Bound states of a network with two attractive vertices and three leads

The wires are AB, AC, AD, BD, BE, CF, DE, EF of length 1. Half-infinite leads start at D (two of them) and F. A continuous ψ has the energy ∫ψ′² + Σαψ(vertex)², with α = −1 at F; α = −1/2 at C; α = 0 at B and D; α = 1 at A and E. Count the levels λ = −κ² below the continuum, and bound them.

Bounds on λ and κ are rounded outwards (lower ones down, upper ones up), and for the supersolution κ coth κℓ is rounded down and κ/sinh κℓ up. Percentages and factors come from the printed bounds, and are rounded up.

For given vertex values, named after the vertices, the least energy is approached with ψ linear on the wires and nearly constant on the leads:

4A² + 3B² + 3C²/2 + 3D² + 4E² + F² − 2AB − 2AC − 2AD − 2BD − 2BE − 2CF − 2DE − 2EF
= (3/2)(C − 2A/3 − 2F/3)² + (1/3)(F − 2A − 3E)² + 2(A − B/2 − D/2 − E)² + (5/2)(B − 3D/5 − 4E/5)² + (8/5)(D − 2E)² − 9E².

With one negative square, there is exactly one negative level.

Cutting every wire at its midpoint lowers all levels, and forcing ψ = 0 at a vertex's neighbours raises the lowest. Either way, each attractive vertex is left at the centre of a star, whose κ solves one equation.

vertex | cut star | pinned star
C | κ[2 tanh(κ/2)] = 1/2, κ ≤ 0.723 | unbound: Σ1/ℓ = 2 ≥ 1/2
F | κ[1 + 2 tanh(κ/2)] = 1, κ ≤ 0.624 | unbound: Σ1/ℓ = 2 ≥ 1

So λ₁ ≥ −0.523. No pinned star binds, though the network does.

For given vertex values, the least energy plus κ²∫ψ² is a quadratic form. Its matrix Q has the diagonal α + κ×(leads) + Σκ coth κℓ and the off-diagonals −κ/sinh κℓ. At κ = 0.26, (κ coth κℓ, κ/sinh κℓ) is (1.022, 0.989) for ℓ = 1. Rounded down and applied to (39, 37, 90, 33, 42, 101), Q gives

A: 4.066×39 − 0.989×(37 + 90 + 33) = 0.334
B: 3.066×37 − 0.989×(39 + 33 + 42) = 0.696
C: 1.544×90 − 0.989×(39 + 101) = 0.5
D: 3.586×33 − 0.989×(39 + 37 + 42) = 1.636
E: 4.066×42 − 0.989×(37 + 33 + 101) = 1.653
F: 1.304×101 − 0.989×(90 + 42) = 1.156

Such a positive vector with no negative row (a supersolution) makes Q positive semidefinite, so λ₁ ≥ −0.0676. In general Q has one negative pivot for each level below −κ². Take the pivots from A to F.

At κ = 0.246 they are 4.06, 2.82, 1.28, 2.68, 2.93, 1.3×10⁻⁶, and at 0.245 the negative one is F's −0.0024, so −0.06052 ≤ λ₁ ≤ −0.06002.

Against that upper bound, κ² of the deepest cut star overstates the binding energy by at most a factor of 8.8, and the supersolution, with κ set just above the numerical ground state's, overstates it by at most 13%.

With R the inverse of the zero-energy form's matrix, changing one α by −1/Rᵥᵥ makes that form singular, and a level passes through zero.

vertex | α | Rᵥᵥ | the count becomes
A | 1 | 0 | 1 for every α
B | 0 | 13/72 | 2 for α < −72/13 ≈ −5.54
C | −1/2 | −10/9 | 0 for α ≥ 2/5
D | 0 | 13/72 | 2 for α < −72/13 ≈ −5.54
E | 1 | −1/9 | 0 for α ≥ 10
F | −1 | −2 | 0 for α ≥ −1/2